Raising a lower bound a few pairs of Majorana operators at a time: 2 electrons in 3 orbitals of acetylene beside the methyl cation, 2.20 Å apart

Acetylene beside the methyl cation, stacked in parallel 2.20 Å apart (atoms 1 to 4 are the first one's). Its heavy atoms lie in the yz plane. Bond lengths in Å: C1–C2 1.19. We keep 2 electrons in 3 localized RHF/cc-pVDZ orbitals, and freeze the other 20. Filled in the mean field: 1 = p(C1) + p(C2) − pz(C5). Empty: 2 = p(C5), 3 = π*(C1–C2).

Let a_p and b_p remove an up and a down electron from orbital p, and E_pq = a_p†a_q + b_p†b_q. Then H = Σ h_pq E_pq + ½ Σ (pq|rs) (E_pq E_rs − δ_qr E_ps) is defined by these rounded integrals, with h_pq = h_qp and (pq|rs) = (qp|rs) = (rs|pq). Any others are set to zero. That can drop small repulsion integrals. With that and the rounding, this H is only a model of the active space. Energies are in millihartree.
h11 = −1182, h22 = −753, h33 = −723, h12 = −49
(11|11) = 464, (11|22) = 357, (11|33) = 455, (22|22) = 536, (22|33) = 295, (33|33) = 519
(12|12) = 83, (13|13) = 110, (23|23) = 31
(11|12) = 49, (22|12) = −94, (33|12) = 95
(13|23) = 56

Number the spin orbitals so that c_p = a_p and c_(p+3) = b_p. Take the Majorana operators x_j = c_j† + c_j and w_j = c_j† − c_j, the second without its usual factor of i, to keep everything real. They all anticommute, and x_j† = x_j, w_j† = −w_j, x_j² = 1 and w_j² = −1. The occupation of spin orbital j is (1 − x_j w_j)/2. Then H is the average of this sum and its image under the exchange of up and down, j ↔ j + 3:
−1283.25 + 234.5 x1w1 + 4.5 x1w2 − 4.5 w1x2 − 110 x2w2 − 216 x3w3 + 137 x1w1x2w2 + 172.5 x1w1x3w3 + 116 x1w1x4w4 + 24.5 x1w2x4w4 − 24.5 w1x2x4w4 + 178.5 x1w1x5w5 + 227.5 x1w1x6w6 + 19.5 x1w2x3w3 + 20.75 x1w2x4w5 − 41.5 x1w2w4x5 − 47 x1w2x5w5 + 47.5 x1w2x6w6 + 27.5 x1w3x4w6 − 55 x1w3w4x6 + 28 x1w3x5w6 − 28 x1w3w5x6 − 19.5 w1x2x3w3 + 20.75 w1x2w4x5 + 47 w1x2x5w5 − 47.5 w1x2x6w6 + 27.5 w1x3w4x6 − 28 w1x3x5w6 + 28 w1x3w5x6 + 132 x2w2x3w3 + 134 x2w2x5w5 + 147.5 x2w2x6w6 + 7.75 x2w3x5w6 − 15.5 x2w3w5x6 + 7.75 w2x3w5x6 + 129.75 x3w3x6w6

E₀ is the lowest energy of this finite-basis H for N↑ = 1 up and N↓ = 1 down electrons. ⟨H⟩ is linear in the moments, the expectation values of products of Majorana operators. As H is real, we can take the state to be real. Then products that are minus their own adjoint have moment zero, and so do those that change N↑ by an odd number. We also average the state over the exchange, so that images have the same moment. Minimizing ⟨H⟩ over all values of the moments that meet a chosen set of necessary conditions is a semidefinite program, and gives a lower bound (the moment or sum-of-squares hierarchy, or bootstrap).

The conditions that we impose are:
- Box bounds: every moment is within ±1.
- The square O†O has ⟨O†O⟩ ≥ 0 for every real combination O of the operators in a chosen basis, so that their moment matrix ⟨A†B⟩ is positive semidefinite. The basis can hold 1 and any product of two Majorana operators. The matrix has two blocks: mixed, for those that change N↑ by one, and same-spin, for the others. A moment enters the program when it first appears in H or in a condition, so a larger basis can bring new unknowns. So we test a candidate on the known part of its matrix, leaving out the operators whose products with it are new moments.
- Sum rules: ⟨(2N↑ − 2)P⟩ = ⟨(2N↓ − 2)P⟩ = 0 for every operator P that the basis can hold, where 2N↑ = 3 − x1w1 − x2w2 − x3w3 and 2N↓ = 3 − x4w4 − x5w5 − x6w6.

This H is small enough to diagonalize, so we do that first. To make a trial state, we take the main kets of the exact lowest state, and optimize and round their amplitudes. This trial state, which we don't normalize, gives an upper bound. Its kets give the occupations of the spin orbitals, whose creators stand in that order.
ψ = 100|100100⟩ − 11|001001⟩ − 9|010010⟩ − 2|010100⟩ − 2|100010⟩
Its energy is U ≈ −1919.033, and its correlation energy, counted from its first ket, is 19.0. By the gap we mean U minus the lower bound, and by a gain or loss a rise or fall of the lower bound. We also use E₀ to judge our progress and decide when to stop.

We start with these operators in the basis:
Block same-spin: all but x1x2, x1x3, w1w2, w1w3, x2x3, w2w3, x4x5, x4x6, w4w5, w4w6, x5x6 and w5w6
The bound is then −2099.3.

At each step we look for single operators or small groups that would rule out the current minimizer, and shortlist them, mainly by cheap estimates that use ψ. We try each candidate by solving again, and keep the one that raises the bound most per operator. Those that we show or work through are picked afterwards: the winner, and a sample that favours large gains and violations. Choices are made before rounding, and ties or very near ties are broken arbitrarily. Gains, losses and computed bounds follow from the rounded gaps, so a very small gain or loss shows as zero. Moments, matrix entries, weights and other diagnostics are each rounded from unrounded values, so they can disagree in the last digits, or show as zero when small. Numbers are computed in floating point unless they are called proved. Proved bounds are rounded outwards, and the windows between them come from the printed numbers, as do percentages. By the minimizer we mean the optimal moments, taken near their analytic centre if they aren't unique.

The dual solution is a certificate: it writes ⟨H⟩ as the bound plus nonnegative terms, such as weighted squares. A term's slack is its value in ψ, so the slacks add up to the gap and show where the bound, or ψ, falls short. In a tight certificate, an operator's square can therefore have a large weight only if the operator nearly annihilates ψ. A certificate's split into squares isn't unique, so squares that we quote in different places can come from different splits.

Step 1. The gap is 180.3. We try 23 candidates, and show 7.
Terms with most slack, taking at most one from each block: the square of x1w3 − w1x3 + x4w6 − w4x6 + … with weight 14 has 85.
(a) The minimizer has ⟨x1w2x4w5⟩ = −0.96 (−0.18 in ψ; coefficient 20.75 in ⟨H⟩, counting every term with this moment) and ⟨x2w2⟩ = 0.99. For O = x4w5 + 0.7 x1w2 − 0.7 x4x5,
⟨O†O⟩ = 1.98 + 1.4⟨x1w2x4w5⟩ − 1.4⟨x2w2⟩ = 1.98 − 1.34 − 1.39 = −0.75, against 0.36 in ψ.
Adding x4x5 gains 73.8.
(b) The minimizer has ⟨x1w3w4x6⟩ = 1.00 (0.22 in ψ; coefficient −55 in ⟨H⟩) and ⟨x3w3⟩ = 1. For O = x1w3 − 0.7 x1x3 − 0.7 w4x6,
⟨O†O⟩ = 1.98 − 1.4⟨x3w3⟩ − 1.4⟨x1w3w4x6⟩ = 1.98 − 1.40 − 1.40 = −0.82, against 0.31 in ψ.
Adding x1x3 gains 86.8.
Gains from other candidates: x4x6 → 86.8; w4w5 → 73.8; w4w6 → 86.8; w1x4, x3w6 and w3w6 → 73.6; w1x6, w1w6 and x3x4 → 73.6.
We keep x1x3. To see why x1x3 and x1w3 go together, note that x1x3|100100⟩ = x1w3|100100⟩. So this ket of ψ is annihilated by x1x3 − x1w3. Its square averages to 0.047 in ψ, against 1.0 for x1x3 alone. The new certificate has x1x3 in the square of x1x3 − 0.85 x1w3 + 0.2 w4x6 + 0.19 w1x3 + …, with weight 202.

Step 2. The gap is 93.5. We try 22 candidates, and show 9.
(a) The minimizer has ⟨x1w2w4x5⟩ = 0.89 (0.18 in ψ; coefficient −41.5 in ⟨H⟩) and ⟨x2w2⟩ = 0.97. For O = x1w2 − 0.7 x1x2 − 0.7 w4x5,
⟨O†O⟩ = 1.98 − 1.4⟨x2w2⟩ − 1.4⟨x1w2w4x5⟩ = 1.98 − 1.36 − 1.25 = −0.63, against 0.36 in ψ.
Adding x1x2 gains 75.8.
(b) For O = w1x2 − 0.7 w1w2 − 0.7 x4w5,
⟨O†O⟩ = 1.98 − 1.4⟨x2w2⟩ − 1.4⟨x1w2w4x5⟩ = 1.98 − 1.36 − 1.25 = −0.63, against 0.36 in ψ.
Adding w1w2 gains 75.8.
Gains from other candidates: w2w3 → 0.7; x4x5 → 75.8; w4w5 → 75.8; w5w6 → 0.6; w1x4, x2w5 and w2w5 → 27.4; w1x5, w1w5 and x2x4 → 27.4; x2w6, w3x5 and w3w5 → 0.1.
We keep x1x2. Note that x1x2|100100⟩ = x1w2|100100⟩. So this ket of ψ is annihilated by x1x2 − x1w2. Its square averages to 0.033 in ψ, against 1.0 for x1x2 alone. The new certificate has x1x2 in the square of x1x2 − 0.79 x1w2 − 0.77 x3w3 − 0.76 x6w6 + …, with weight 78.

Step 3. The gap is 17.67. We try 12 candidates.
The off-diagonal moments that lower the minimizer's energy most, relative to ψ, are ⟨x1w2w4x5⟩ = 0.42 (0.18 in ψ; coefficient −41.5 in ⟨H⟩), ⟨w1x2w4x5⟩ = −0.47 (−0.18 in ψ; coefficient 20.75 in ⟨H⟩) and ⟨x1w2x4w5⟩ = −0.43 (−0.18 in ψ; coefficient 20.75 in ⟨H⟩).
As a check, we then solve for each operator not yet in block same-spin, with these gains: w1w2 → 0.63; w1w3 → 3.01; x2x3 → 0.01; w2w3 → 0.06; x4x5 → 0.00; x4x6 → 0.00; w4w5 → 0.63; w4w6 → 3.01; x5x6 → 0.01; w5w6 → 0.04.
The best of these is also the best of our candidates. We keep w1w3. Note that w1w3|100100⟩ = w1x3|100100⟩. So this ket of ψ is annihilated by w1w3 − w1x3. Its square averages to 0.047 in ψ, against 1.0 for w1w3 alone. The new certificate has w1w3 in the square of w1x3 − 0.98 w1w3 − 0.13 x1x3 − 0.12 x4w6 + …, with weight 109.

Step 4. The gap is 14.66. We try 6 candidates.
(a) The minimizer has ⟨w1x2w4x5⟩ = −0.433 (−0.18 in ψ; coefficient 20.75 in ⟨H⟩) and ⟨x2w2⟩ = 0.922. For O = w1x2 − 0.9 w1w2 + 0.4 w4x5,
⟨O†O⟩ = 1.97 − 1.8⟨x2w2⟩ + 0.8⟨w1x2w4x5⟩ = 1.970 − 1.660 − 0.346 = −0.036, against 0.060 in ψ.
Adding w1w2 gains 0.79.
(b) For O = w4x5 − 0.9 w4w5 + 0.4 w1x2,
⟨O†O⟩ = 1.97 − 1.8⟨x2w2⟩ + 0.8⟨w1x2w4x5⟩ = 1.970 − 1.660 − 0.346 = −0.036, against 0.060 in ψ.
Adding w4w5 would bring in the new moments ⟨w1w2x4x5⟩, ⟨x1x3w4w5⟩ and ⟨w1w3w4w5⟩. It gains 0.79.
Gains from other candidates: x2x3 → 0.01; w2w3 → 0.01; x5x6 → 0.01; w5w6 → 0.01.
We keep w1w2. Note that w1w2|100100⟩ = w1x2|100100⟩. So this ket of ψ is annihilated by w1w2 − w1x2. Its square averages to 0.033 in ψ, against 1.0 for w1w2 alone. The new certificate has w1w2 in the square of w1x2 − 0.98 w1w2 − 0.41 x3w3 − 0.4 x6w6 + …, with weight 81.

Step 5. The gap is 13.87. We try 4 candidates.
Terms with most slack: the square of x3w3 + 0.99 x6w6 + 0.78 x1w1 + 0.76 x4w4 + … with weight 54 has 10.0.
Gains from some candidates: x2x3 → 0.01; w2w3 → 0.01; x5x6 → 0.01; w5w6 → 0.01.
A larger group can help where its members can't. So when progress is slow, we may also add many of a block's operators at once, and repeatedly drop those that the certificate needs least. Of the groups along the way that are small enough for one step (never over 14) and keep over 15% of the gain that the pruning starts with, we take the one that gains most per operator. Blocks that lack fewer than four operators are left out. A dash means that the operators added gain too little to be worth pruning, or that pruning left no such group.
block | missing operators | gain from all | group left by pruning | its gain | per operator
same-spin | 8 | 0.13 | – | – | –
mixed | 36 | 13.84 | x1x4, w1w4, x2x4, x2x5, x2w5, w2x4, w2w5 | 8.00 | 1.14
We keep x1x4, w1w4, x2x4, x2x5, x2w5, w2x4 and w2w5.

Step 6. The gap is 5.87. We try 22 candidates, and show 7.
Terms with most slack: the square of x6w6 + 0.82 x3w3 − 0.45 w1x2 − 1.61 + … with weight 21 has 3.0.
The minimizer has ⟨x1x2x4x5⟩ = −0.04 (−0.18 in ψ; coefficient 0 in ⟨H⟩), ⟨x1w2x4w5⟩ = −0.26 (−0.18 in ψ; coefficient 20.75 in ⟨H⟩) and ⟨x2w2⟩ = 0.942. For O = x1w2 + x4w5 − 0.9 x1x2 − 0.9 x4x5,
⟨O†O⟩ = 3.62 + 2⟨x1w2x4w5⟩ − 3.6⟨x2w2⟩ − 1.62⟨x1x2x4x5⟩ = 3.62 − 0.52 − 3.39 + 0.06 = −0.23, against 0.016 in ψ.
Adding x4x5 would bring in the new moments ⟨x1x3x4x5⟩, ⟨w1w2x4x5⟩ and ⟨w1w3x4x5⟩. It gains 1.77.
Gains from other candidates: w4w5 → 1.60; x1w4 and w3x6 → 0.72; x1x5 and x1w5 → 1.75; w1x4 → 1.73; w1w5 → 0.48; w2x5 → 1.75.
We keep x4x5. Note that x4x5|100100⟩ = x4w5|100100⟩. So this ket of ψ is annihilated by x4x5 − x4w5. Its square averages to 0.033 in ψ, against 1.0 for x4x5 alone. The new certificate has x4x5 in the square of x3w3 + 0.99 x4w5 − 0.9 x4x5 − 1.25 + …, with weight 18.

Step 7. The gap is 4.10. We try 22 candidates, and show 11.
Terms with most slack: the square of w1x2 − 0.94 w1w2 − 0.77 x6w6 + 1.08 + … with weight 34 has 2.1.
The minimizer has ⟨x1w1⟩ = −0.942 (−0.960 in ψ), ⟨x1w1x5w5⟩ = −0.986 (−0.975 in ψ) and ⟨x2w2⟩ = 0.978. For O = x2x4 − x2w4 − w2x4 + w2w4,
⟨O†O⟩ = 4 − 4⟨x1w1⟩ − 4⟨x2w2⟩ + 4⟨x1w1x5w5⟩ = 4.000 + 3.768 − 3.912 − 3.944 = −0.088, against 0.0063 in ψ.
Adding x2w4 and w2w4 gains 0.45, and separately they gain 0.11 and 0.15.
Gains from other candidates: w4w5 → 0.14; x5x6 → 0.00; w5w6 → 0.00; x1x5, w2w4 and w2x5 → 0.49; w1x4 → 0.16; w1x4 and x3w6 → 0.38; w1x5, x2w4 and w2x5 → 0.48; w2x5 → 0.21; x3x6 and w3x6 → 0.04; w3x6 and w3w6 → 0.05.
We keep x2w4 and w2w4. The new certificate has x2w4 in the square of x2w5 − 0.57 w2w5 − 0.44 x2x5 − 0.18 x2w4 + …, with weight 95.

Step 8. The gap is 3.65. We try 22 candidates, and show 7.
The minimizer has ⟨x1w1x4w4⟩ = 0.869 (1.00 in ψ) and ⟨x1w1⟩ = −0.944. For O = x1x4 + x1w4 + w1x4 + w1w4,
⟨O†O⟩ = 4 + 8⟨x1w1⟩ + 4⟨x1w1x4w4⟩ = 4.000 − 7.552 + 3.476 = −0.076, against 0.32 in ψ.
Adding x1w4 and w1x4 gains 0.56, and separately they gain 0.05 and 0.18.
Gains from other candidates: w4w5 → 0.38; x5x6 → 0.00; w5w6 → 0.00; w1x4 and x3w6 → 0.89; w2x5 → 0.40; w3x6 and w3w6 → 0.05.
We keep w1x4 and x3w6.

In tables, O combines the new operators, and perhaps some already in the basis, so that its square has a negative average at the minimizer.

Step 9. The gap is 2.759. We try 24 candidates, and show 6.
Off the diagonal, the energy is lowered most by ⟨x1w3w4x6⟩ = 0.238 (0.215 in ψ; coefficient −55 in ⟨H⟩), ⟨x1w2w4x5⟩ = 0.196 (0.176 in ψ; coefficient −41.5 in ⟨H⟩) and ⟨x2w3w5x6⟩ = 0.03 (−0.02 in ψ; coefficient −15.5 in ⟨H⟩).
add | O | ⟨O†O⟩ | in ψ | gain
x1x5 | x2w5 − 0.5 x2x5 − 0.49 w2w5 + 0.2 w1x4 + 0.04 x1x5 − 0.04 x2x4 | −0.00044 | 0.0013 | 0.187
w2x5 | x2x5 − x2w5 − w2x5 + w2w5 − 0.4 w1x4 | −0.071 | 0.0049 | 1.226
w2x5, x3x6, w3x6 | x3x6 − 0.6 w2x5 + 0.6 w2w5 − 0.6 x3w6 − 0.4 w3x6 + 0.3 w1w4 | −0.12 | 0.003 | 1.472
x3x6, w3x6 | x3x6 − w3x6 + 0.9 w2w5 − 0.8 x2w5 + 0.4 w1w4 | −0.15 | 0.007 | 1.426
w3x6 | x2w5 − 0.5 x2x5 − 0.5 w2w5 − 0.3 x3w6 + 0.3 w3x6 − 0.2 x1x4 | −0.020 | 0.0020 | 0.000
w3x6, w3w6 | w3x6 − w3w6 − 0.9 x2x5 + 0.9 x2w5 − 0.4 x1x4 | −0.16 | 0.004 | 1.436
We keep w2x5.

Step 10. The gap is 1.533. We try 17 candidates, and show 7.
Terms with most slack: the square of x1w3 − 0.99 w1x3 − 0.97 x1x3 + 0.96 w1w3 + … with weight 34 has 1.32.
Off the diagonal, the energy is lowered most by ⟨x2w3x5w6⟩ = −0.08 (0.02 in ψ; coefficient 7.75 in ⟨H⟩), ⟨x1w2w4x5⟩ = 0.192 (0.176 in ψ; coefficient −41.5 in ⟨H⟩) and ⟨w2x3w5x6⟩ = −0.06 (0.02 in ψ; coefficient 7.75 in ⟨H⟩).
add | O | ⟨O†O⟩ | in ψ | gain
x2x3, w2w3 | x2w3 + 0.6 x5w6 − 0.54 w2w3 − 0.51 w5x6 − 0.46 x2x3 | −0.010 | 0.10 | 0.419
x2x3, w5w6 | x5w6 − w5w6 + 0.9 x2w3 − 0.87 x2x3 | −0.010 | 0.14 | 0.009
w2w3, x5x6 | x2w3 − w2w3 + 0.9 x5w6 − 0.87 x5x6 | −0.010 | 0.14 | 0.004
x5x6, w5w6 | x5w6 + 0.6 x2w3 − 0.54 w5w6 − 0.51 w2x3 − 0.46 x5x6 | −0.010 | 0.10 | 0.455
w5w6 | x5w6 + 0.8 x2w3 − 0.8 w2x3 − 0.52 w5x6 − 0.47 w5w6 | −0.0032 | 0.19 | 0.002
x3x6 | w2w5 + x3x6 − 0.9 w2x5 − 0.9 x3w6 + 0.4 w1w4 | −0.15 | 0.009 | 0.036
w3w6 | x2x5 + w3w6 − 0.9 w2x5 − 0.9 x3w6 + 0.4 x1x4 | −0.19 | 0.009 | 0.083
We keep x5x6 and w5w6.

With 19 operators added, the bound is −1920.111 and the gap is 1.078. We stop here to keep the program small.

Gains from completing one block: same-spin → 0.229; mixed → 1.049.
Putting every allowed operator into the basis would leave a gap of 0.029.

To see which of the first 9 choices still matter, we take each out of the final basis in turn:
operators | gain when added | loss if removed now
x1x3 | 86.8 | 1.190
x1x2 | 75.8 | 0.187
w1w3 | 3.01 | 1.230
w1w2 | 0.79 | 0.635
x1x4, w1w4, x2x4, x2x5, x2w5, w2x4, w2w5 | 8.00 | 12.72
x4x5 | 1.77 | 0.555
x2w4, w2w4 | 0.45 | 1.702
w1x4, x3w6 | 0.89 | 2.16
w2x5 | 1.226 | 1.663

A cheaper search takes the candidate with the highest score per operator at each step, without trying the others. Let −v be the lowest eigenvalue that the candidate's block would have at the minimizer, and s the average in ψ of that eigenvector's square. From the same start, each score picks up to 14 operators, and stops sooner if it finds no candidate that fits. These are its picks, and the gap after each:
By the violation v: x1x2 → 106.5; x1x3 → 17.67; w1w3 → 14.66; w1w2 → 13.87; x2x3 → 13.86; w2w3 → 13.74.
By the relative violation v/(v + s): x1x3 → 93.5; x1x2 → 17.67; w4w6 → 14.66; w4w5 → 13.87; x2x3 → 13.86; w2w3 → 13.77; x4x6 → 13.74.
By their product v²/(v + s): x1x3 → 93.5; x1x2 → 17.67; w1w3 → 14.66; w4w5 → 13.87; x2x3 → 13.86; w2w3 → 13.74.
The search above, which also added many operators at once and pruned them, left 3.65 after 14 operators.

The sum-of-squares certificate for the conditions that we chose, rounded to rational numbers and verified in exact arithmetic, proves E₀ ≥ −1920.112. These are some of its main squares:
weight | operator | slack
203 | w1x3 − 0.99 w1w3 − 0.24 x5w6 + 0.12 w5w6 + … | 0.80
45 | w1x4 + 0.71 w2x5 + 0.46 x1x4 + 0.39 w1w4 + … | 0.15
41 | x1w2 + 0.91 x4w5 − 0.91 x1x2 − 0.83 x4x5 + … | 0.11
31 | x2w5 − 0.93 x2x5 − 0.9 w2w5 + 0.81 w2x5 + … | 0.01

With the trial state, we have proved −1920.112 ≤ E₀ ≤ −1919.033, a window of 1.079, or 5.7% of ψ's correlation energy. Our earlier diagonalization gave E₀ ≈ −1919.062, so the lower bound is off by 1.050 and the upper by 0.029.